Foreseeing from small pieces where a 2-RDM bound needs help: 8 electrons in 7 orbitals of the molecule C=CNC

The molecule C₃H₇N (SMILES C=CNC, with its heavy atoms numbered from the left). Bond lengths in Å: N–C4 1.44; C4–H9, C4–H10 1.09. We keep 8 electrons in 7 localized RHF/6-31G orbitals, and freeze the other 24. Filled in the mean field: 1 = σ(N–C4), 2 = σ(C4–H10), 3 = σ(C4–H9), 4 = sp(N). Empty: 5 = σ*(N–C4), 6 = σ*(C4–H10), 7 = σ*(C4–H9).

H = Σ h_pq E_pq + ½ Σ (pq|rs)(E_pq E_rs − δ_qr E_ps), where E_pq = a_p†a_q + b_p†b_q, and a and b annihilate up and down electrons. Our bounds are for this finite model, defined by these rounded integrals, with h_pq = h_qp, (pq|rs) = (qp|rs) = (rs|pq) and all others zero. Repulsion integrals under 15 were replaced by their mean field. All energies are in millihartree.
h11 = −4188, h22 = −3499, h33 = −3496, h44 = −3189, h55 = −3203, h66 = −2624, h77 = −2622, h12 = −140, h13 = −132, h14 = −89, h15 = 8, h16 = −50, h17 = −46, h23 = −145, h24 = −25, h25 = 114, h26 = −425, h27 = −54, h34 = −36, h35 = 115, h36 = −55, h37 = −426, h45 = −52, h46 = 17, h47 = 23, h56 = −29, h57 = −28, h67 = 38
(11|11) = 742, (11|22) = 398, (11|33) = 397, (11|44) = 527, (11|55) = 669, (11|66) = 403, (11|77) = 402, (22|22) = 686, (22|33) = 410, (22|44) = 269, (22|55) = 431, (22|66) = 634, (22|77) = 416, (33|33) = 687, (33|44) = 270, (33|55) = 432, (33|66) = 417, (33|77) = 635, (44|44) = 653, (44|55) = 494, (44|66) = 269, (44|77) = 269, (55|55) = 661, (55|66) = 438, (55|77) = 438, (66|66) = 634, (66|77) = 423, (77|77) = 635
(14|14) = 43, (15|15) = 169, (16|16) = 15, (17|17) = 15, (23|23) = 18, (25|25) = 23, (26|26) = 158, (27|27) = 21, (35|35) = 23, (36|36) = 21, (37|37) = 159, (45|45) = 25, (56|56) = 24, (57|57) = 23, (67|67) = 21
(11|12) = 18, (11|13) = 15, (11|15) = 61, (11|25) = −34, (11|26) = 90, (11|35) = −34, (11|37) = 91, (11|45) = 18, (11|67) = −22, (22|12) = 18, (22|15) = −87, (22|16) = 25, (22|23) = 20, (22|36) = 27, (22|37) = 97, (22|56) = −15, (22|57) = 23, (33|13) = 18, (33|15) = −87, (33|17) = 23, (33|23) = 21, (33|26) = 96, (33|27) = 27, (33|56) = 24, (33|57) = −16, (44|14) = 32, (44|15) = 137, (44|25) = −23, (44|26) = 34, (44|35) = −24, (44|37) = 34, (44|45) = 15, (44|46) = −17, (44|47) = −23, (55|15) = 25, (55|25) = −24, (55|26) = 105, (55|35) = −25, (55|37) = 105, (55|45) = 15, (55|67) = −18, (66|15) = −90, (66|16) = 18, (66|36) = 20, (66|37) = 101, (66|57) = 17, (77|15) = −91, (77|17) = 17, (77|26) = 101, (77|27) = 20, (77|47) = 15, (77|56) = 18
(12|25) = −16, (12|56) = −15, (13|35) = −16, (13|57) = −15, (14|45) = 27, (15|26) = −38, (15|37) = −38, (16|56) = −17, (17|57) = −17, (23|27) = 17, (23|36) = 17, (23|67) = 16, (25|56) = 20, (26|37) = 42, (27|36) = 16, (27|67) = 18, (35|57) = 20, (36|67) = 18

We want to raise a lower bound on the energy E of the lowest singlet. In a large molecule, trying every condition would be too slow. Can small pieces of it, as in the method of increments, tell us which to add? The variational 2-RDM (two-electron reduced density matrix) lower bound, or bootstrap, is a semidefinite program. Its unknowns are the one- and two-body moments (expectation values), and it minimizes ⟨H⟩ under conditions that the true state meets. The moments that it finds, the minimizer, need not be those of any state. They can be taken real, and averaged over spin rotations. We start with the sum rules ⟨N⟩ = 8, ⟨E_pq N⟩ = 8⟨E_pq⟩ and ⟨S²⟩ = 0, and with ⟨O†O⟩ ≥ 0 for every O that removes two electrons (the P condition), adds two (Q) or moves one (G). At each step we try several further conditions, and keep the cheapest that gains at least nine tenths as much as the best.

For orbital 1, say, α1 = a1†a1, β1 = b1†b1, α1′ = 1 − α1, n1 = E11, m1 = 2 − n1, S1 is its spin, and z1 and d1 project on zero and double occupation. A configuration lists the number of electrons in each orbital. The upper bound comes from a truncated configuration-interaction (CI) trial state, here multireference CISD (up to two electrons moved from 2222000 or 2202002), at −17065.343. Its main configurations, with their weights rounded down, are 2222000 97.2%, 2202002 0.82%, 2022020 0.79%, 0222200 0.68%, 2112011 0.12%, 1212101 0.08%. We build several such states with the help of full CI, which is affordable here, and pick one with a small error. Full CI also guides the search, by showing how much is left to gain. Numbers are computed in floating point unless they are called proved. Proved bounds are rounded outwards. Unproved energies and gains can be off by 1 in their last digit, as we round them so that they add up. Working uses the printed numbers, an expectation value given without working uses the unrounded moments, and a 0 may be a small number rounded.

We group each empty orbital with the filled one with which it has the largest exchange integral (pq|pq), which gives {1,5}, {2,6}, {3,7} and {4}. A piece is a few of these groups, with the other orbitals frozen at their mean-field occupations. P, Q and G are exact for two electrons or two holes, so the error starts with pairs of groups. We compare them with the lowest singlet of each such piece that has two to four empty orbitals.
piece | filled orbitals | largest integral that excites both | gap
{1,2,5,6} | σ(N–C4) and σ(C4–H10) | (15|26) = −38 | 0.612
{1,3,5,7} | σ(N–C4) and σ(C4–H9) | (15|37) = −38 | 0.625
{2,3,6,7} | σ(C4–H10) and σ(C4–H9) | (26|37) = 42 | 1.153
If these errors simply added, the whole bound's would be 2.390.

Step 1. P, Q and G give −17068.599, which leaves a gap of 3.256. We show a few of the moments, rounded, in units of 10⁻⁴. We mostly pick ones that differ a lot from the trial state's, or that a test below depends on.
moment | meaning | trial state | minimizer
z3 | σ(C4–H9) empty | 86 | 99
m2n5 | holes in σ(C4–H10) times electrons in σ*(N–C4) | 14 | 55
n5n6 | electrons in σ*(N–C4) times electrons in σ*(C4–H10) | 9 | 53
n5n7 | electrons in σ*(N–C4) times electrons in σ*(C4–H9) | 12 | 53
E62² | a pair from σ(C4–H10) to σ*(C4–H10) | −1772 | −1896
E73² | a pair from σ(C4–H9) to σ*(C4–H9) | −1830 | −1917
E23E76 | electrons from σ(C4–H9) to σ(C4–H10) and from σ*(C4–H10) to σ*(C4–H9) | −128 | −166
Against the trial state, the minimizer changes the terms of H that move no electrons by +4.80. Among the others, it saves most on moving a pair from σ(C4–H10) to σ*(C4–H10) (−1.95), then a pair from σ(C4–H9) to σ*(C4–H9) (−1.39), then a pair from σ(N–C4) to σ*(N–C4) (−0.98).
With K = n5 + n6 + n7 electrons excited, ⟨K(K − 1)⟩/⟨K⟩ would be 1 for double excitations alone. It is 1.02 in the trial state and 1.46 in the minimizer, whose excitations come in larger bunches.

To find the numbered tests, we scan thousands of simple inequalities at the minimizer, and pick a few that it breaks, favouring short ones with a large estimated gain.

Erdahl's T2 condition is ⟨O†O + OO†⟩ ≥ 0 for any sum O of products of a creator followed by two annihilators. The three-body terms cancel.
(1) This tests the amplitude for moving two electrons from σ(C4–H9) and σ*(C4–H10) to σ(C4–H10) and σ*(C4–H9) with the T2 operators u = b3†a3a7, v = b3†a2a6 and w = b2†a3a6, writing (u,v) for ⟨u†v + vu†⟩.
(u,u) = ⟨α3β3′α7 + α3′β3α7′⟩ = ⟨½ m3 − z3 + ⅔ S3·S7⟩ = ½(211) − 99 + ⅔(−9) = 0.5
(v,v) = ⟨α2β3′α6 + α2′β3α6′⟩ = ⟨½ m2 − ¼ m2m3 − ¼ m2n6 + ¼ m3n6 + ⅓ S2·S3 + ⅓ S2·S6 + ⅓ S3·S6⟩ = ½(207) − ¼(56) − ¼(396) + ¼(57) + ⅓(−5) + ⅓(−9) + ⅓(5) = 1.75
(w,w) = ⟨β2′α3α6 + β2α3′α6′⟩ = ⟨½ m3 − ¼ m2m3 + ¼ m2n6 − ¼ m3n6 + ⅓ S2·S3 + ⅓ S2·S6 + ⅓ S3·S6⟩ = ½(211) − ¼(56) + ¼(396) − ¼(57) + ⅓(−5) + ⅓(−9) + ⅓(5) ≈ 173
(u,v) = ⟨a3†a7†a6a2⟩ = ⟨⅙ E32E76 − ⅙ E72E36⟩ = ⅙(−12) − ⅙(−6) = −1
(u,w) = ⟨−a7†b2†b3a6⟩ = ⟨−⅓ E23E76 − ⅙ E73E26⟩ = −⅓(−166) − ⅙(118) ≈ 36
(v,w) = ⟨−a3†b3†b2a2⟩ = ⟨−½ E32²⟩ = −½(39) = −19.5
For O = 5u − 2v − w, (O,O) = 25(0.5) + 4(1.75) + 173 − 20(−1) − 10(36) + 4(−19.5) = −225.5, which is impossible. The trial state gives 49.

T1 is like T2, but for products of three annihilators. Braces limit O to some orbitals. Doublet or quartet limits O to that spin. We can ask that a few orbitals have a positive reduced density matrix, with only the electron numbers and spins that the other orbitals can complete. Its higher moments are new unknowns, shared with any other condition on those orbitals.
A condition's cost is its number of Lagrange multipliers: one for an equation or inequality, and r(r + 1)/2 for each spin block with r rows, which makes 3724 for P, Q and G. Its gain is the rise in the bound when we add it and solve again. Its gain in its piece is defined in the same way, for the piece made of its own orbitals, with the conditions kept so far that lie there.
condition | cost | gain in its piece | gain
T1 on {1,2,5,6} | 220 | 0.587 | 0.400
T1 on {2,3,6,7} | 220 | 1.119 | 0.961
quartet T2 on {1,2,5,6} | 300 | 0.587 | 0.430
quartet T2 on {1,3,5,7} | 300 | 0.599 | 0.435
quartet T2 on {2,3,6,7} | 300 | 1.119 | 1.046
density matrix of {1,3,5,7} | 902 | 0.625 | 0.534
We keep T1 on {2,3,6,7}, and the gap falls to 2.295.

Step 2.
moment | meaning | trial state | minimizer
m2n5 | holes in σ(C4–H10) times electrons in σ*(N–C4) | 14 | 61
n5n6 | electrons in σ*(N–C4) times electrons in σ*(C4–H10) | 9 | 59
n5n7 | electrons in σ*(N–C4) times electrons in σ*(C4–H9) | 12 | 58
E51² | a pair from σ(N–C4) to σ*(N–C4) | −1644 | −1705
E75² | a pair from σ*(N–C4) to σ*(C4–H9) | 29 | 74
⟨K(K − 1)⟩/⟨K⟩ is 1.39, against 1.02 in the trial state.

The negative eigenvalues of the whole T1 matrix, over spin orbitals, add up to −445 in those units, with most weight on products of the orbitals 135 (8%), 125 (7%), 126 (7%) and 267 (7%). Those of T2 add up to −2061, led by 7†15 (4%), 6†15 (4%), 5†26 (4%) and 5†37 (3%).

(2) This tests the amplitude for moving a pair from σ*(N–C4) to σ*(C4–H9) with the T2 operators u = b7†a1a5, v = b5†a3a5 and w = b5†a1a7.
(u,u) = ⟨α1α5β7′ + α1′α5′β7⟩ = ⟨½ n5 − ¼ m1n5 + ¼ m1n7 − ¼ n5n7 + ⅓ S1·S5 + ⅓ S1·S7 + ⅓ S5·S7⟩ = ½(186) − ¼(338) + ¼(49) − ¼(58) + ⅓(−10) + ⅓(4) + ⅓(−4) ≈ 2.9
(v,v) = ⟨α3α5β5′ + α3′α5′β5⟩ = ⟨½ n5 − d5 + ⅔ S3·S5⟩ = ½(186) − 87 + ⅔(4) ≈ 8.7
(w,w) = ⟨α1β5′α7 + α1′β5α7′⟩ = ⟨½ n7 + ¼ m1n5 − ¼ m1n7 − ¼ n5n7 + ⅓ S1·S5 + ⅓ S1·S7 + ⅓ S5·S7⟩ = ½(207) + ¼(338) − ¼(49) − ¼(58) + ⅓(−10) + ⅓(4) + ⅓(−4) ≈ 158
(u,v) = ⟨−a3†b7†b5a1⟩ = ⟨−⅓ E31E75 − ⅙ E71E35⟩ = −⅓(8) − ⅙(5) = −3.5
(u,w) = ⟨−a7†b7†b5a5⟩ = ⟨−½ E75²⟩ = −½(74) = −37
(v,w) = ⟨a1†a7†a5a3⟩ = ⟨⅙ E13E75 − ⅙ E73E15⟩ = ⅙(102) − ⅙(−130) ≈ 39
For O = 3u − 2v + w, (O,O) = 9(2.9) + 4(8.7) + 158 − 12(−3.5) + 6(−37) − 4(39) ≈ −117, which is impossible. The trial state gives 64.

T2′ extends T2 by letting each of its two squares add its own single annihilators, on any of the same orbitals, to O.
condition | cost | gain in its piece | gain
T1 on {1,2,5,6} | 220 | 0.587 | 0.274
quartet T2 on {1,2,5,6} | 300 | 0.587 | 0.254
quartet T2 on {2,3,6,7} | 300 | 0.000 | 0.087
T1 on {2,3,4,6,7} | 875 | 0.009 | 0.018
density matrix of {1,3,5,7} | 902 | 0.625 | 0.456
quartet T2 on {2,3,4,6,7} | 1275 | 0.008 | 0.162
T2′ on {1,3,5,7} | 2928 | 0.625 | 0.370
T2′ on {2,3,6,7} | 2928 | 0.034 | 0.130
The last addition has cut the gain of quartet T2 on {2,3,6,7} from 1.046 to 0.087. We keep the density matrix of {1,3,5,7}, and the gap falls to 1.839.

Step 3.
moment | meaning | trial state | minimizer
m1m2 | holes in σ(N–C4) times holes in σ(C4–H10) | 10 | 51
m2n5 | holes in σ(C4–H10) times electrons in σ*(N–C4) | 14 | 65
n5n6 | electrons in σ*(N–C4) times electrons in σ*(C4–H10) | 9 | 63
E21² | a pair from σ(N–C4) to σ(C4–H10) | 27 | 70
E51² | a pair from σ(N–C4) to σ*(N–C4) | −1644 | −1698
⟨K(K − 1)⟩/⟨K⟩ is 1.30, against 1.02 in the trial state.

(3) This tests the amplitude for moving a pair from σ(N–C4) to σ(C4–H10) with the T2 operators u = b1†a2a6, v = b1†a1a5 and w = b2†a1a6.
(u,u) = ⟨β1′α2α6 + β1α2′α6′⟩ = ⟨½ m2 − ¼ m1m2 + ¼ m1n6 − ¼ m2n6 + ⅓ S1·S2 + ⅓ S1·S6 + ⅓ S2·S6⟩ = ½(202) − ¼(51) + ¼(52) − ¼(376) + ⅓(−7) + ⅓(6) + ⅓(−9) ≈ 3.9
(v,v) = ⟨α1β1′α5 + α1′β1α5′⟩ = ⟨½ m1 − z1 + ⅔ S1·S5⟩ = ½(175) − 78 + ⅔(−12) = 1.5
(w,w) = ⟨α1β2′α6 + α1′β2α6′⟩ = ⟨½ m1 − ¼ m1m2 − ¼ m1n6 + ¼ m2n6 + ⅓ S1·S2 + ⅓ S1·S6 + ⅓ S2·S6⟩ = ½(175) − ¼(51) − ¼(52) + ¼(376) + ⅓(−7) + ⅓(6) + ⅓(−9) ≈ 152
(u,v) = ⟨a2†a6†a5a1⟩ = ⟨⅙ E21E65 − ⅙ E61E25⟩ = ⅙(8) − ⅙(10) ≈ −0.3
(u,w) = ⟨−a2†b2†b1a1⟩ = ⟨−½ E21²⟩ = −½(70) = −35
(v,w) = ⟨−a6†b1†b2a5⟩ = ⟨−⅓ E12E65 − ⅙ E62E15⟩ = −⅓(100) − ⅙(−130) ≈ −11.7
For O = 5u + 3v + w, (O,O) = 25(3.9) + 9(1.5) + 152 + 30(−0.3) + 10(−35) + 6(−11.7) ≈ −166, which is impossible. The trial state gives 129.

From here on, if no candidate gains much, we also try T2′ on one or two pieces of three groups, which we pick by an estimate on the whole molecule.
condition | cost | gain in its piece | gain
quartet T2 on {2,3,6,7} | 300 | 0.000 | 0.062
T1 on {1,2,4,5,6} | 875 | 0.565 | 0.347
density matrix of {1,2,5,6} | 902 | 0.612 | 0.527
quartet T2 on {1,3,4,5,7} | 1275 | 0.004 | 0.011
T2′ on {1,3,5,7} | 2928 | 0.000 | 0.000
We keep the density matrix of {1,2,5,6}, and the gap falls to 1.312.

Step 4.
moment | meaning | trial state | minimizer
m2m3 | holes in σ(C4–H10) times holes in σ(C4–H9) | 17 | 41
m2n6 | holes in σ(C4–H10) times electrons in σ*(C4–H10) | 344 | 366
m3n6 | holes in σ(C4–H9) times electrons in σ*(C4–H10) | 20 | 39
E51² | a pair from σ(N–C4) to σ*(N–C4) | −1644 | −1688
E62² | a pair from σ(C4–H10) to σ*(C4–H10) | −1772 | −1821
Against the trial state, the minimizer changes the terms of H that move no electrons by +3.07. Among the others, it saves most on moving a pair from σ(C4–H10) to σ*(C4–H10) (−0.78), then a pair from σ(N–C4) to σ*(N–C4) (−0.74), then two electrons from σ(C4–H10) and σ(C4–H9) to σ*(C4–H10) and σ*(C4–H9) (−0.50).

The negative eigenvalues of T1 add up to −113, led by 367 (9%), 267 (9%), 357 (7%) and 256 (7%). Those of T2 add up to −567, led by 3†26 (4%), 2†37 (4%), 3†37 (3%) and 2†26 (3%).

(4) This tests the amplitude for moving a pair from σ(C4–H10) to σ(C4–H9) with the T2 operators u = b3†a2a6, v = b2†a3a6 and w = b3†a1a6.
(u,u) = ⟨α2β3′α6 + α2′β3α6′⟩ = ⟨½ m2 − ¼ m2m3 − ¼ m2n6 + ¼ m3n6 + ⅓ S2·S3 + ⅓ S2·S6 + ⅓ S3·S6⟩ = 2
(v,v) = ⟨β2′α3α6 + β2α3′α6′⟩ = ⟨½ m3 − ¼ m2m3 + ¼ m2n6 − ¼ m3n6 + ⅓ S2·S3 + ⅓ S2·S6 + ⅓ S3·S6⟩ = 168
(w,w) = ⟨α1β3′α6 + α1′β3α6′⟩ = ⟨½ m1 − ¼ m1m3 − ¼ m1n6 + ¼ m3n6 + ⅓ S1·S3 + ⅓ S1·S6 + ⅓ S3·S6⟩ = 87
(u,v) = ⟨−a3†b3†b2a2⟩ = ⟨−½ E32²⟩ = −20
(u,w) = ⟨−a2†a1 + a2†a1β3′ + a2†a1α6⟩ = ⟨−½ E21 + ⅓ E21m3 + ⅙ E21n6 − ⅙ E23E31 − ⅙ E61E26⟩ = −8
(v,w) = ⟨−a3†b3†b2a1⟩ = ⟨−½ E31E32⟩ = 1
For O = 16u + 2v + w, (O,O) = 256(2) + 4(168) + 87 + 64(−20) + 32(−8) + 4(1) = −261, which is impossible. The trial state gives 295.

condition | cost | gain in its piece | gain
T1 on {1,2,5,6} | 220 | 0.000 | 0.000
T1 on {1,2,4,5,6} | 875 | 0.002 | 0.000
T1 on {2,3,4,6,7} | 875 | 0.009 | 0.011
T2′ on {1,2,4,5,6} | 10455 | 0.007 | 0.009
T2′ on {1,2,3,5,6,7} | 30201 | 0.702 | 0.812
We keep T2′ on {1,2,3,5,6,7}, and the gap falls to 0.500.

At four of the four steps, a condition with the largest gain in its piece also gained most in the whole. But at two of those steps it shared that largest gain with one that did worse in the whole. These four additions cost 32225. Leaving out each addition in turn would lose 0.000, 0.000, 0.000 and 0.812. So the density matrix of {1,3,5,7}, for one, could now be dropped. For comparison, P, Q and G would leave 0.848 with all of T1 at a cost of 6958, or 0.440 with all of T2′ at a cost of 74781.

For the conditions that we kept, the Lagrange multipliers write H as a constant plus terms with nonnegative expectation values (a sum-of-squares certificate, too long to print). Rounding them and the trial state, checking in exact arithmetic and rounding the result outwards proves −17065.843 ≤ E ≤ −17065.343.
Evaluating the certificate in the trial state shows where the remaining gap is, rounded so as to add up: 0.013 in P, 0.027 in Q, 0.115 in G and 0.345 in T2′ on {1,2,3,5,6,7}. The other conditions have under 0.001 each. Full CI gives −17065.749, so 0.406 of the gap is the trial state's own error.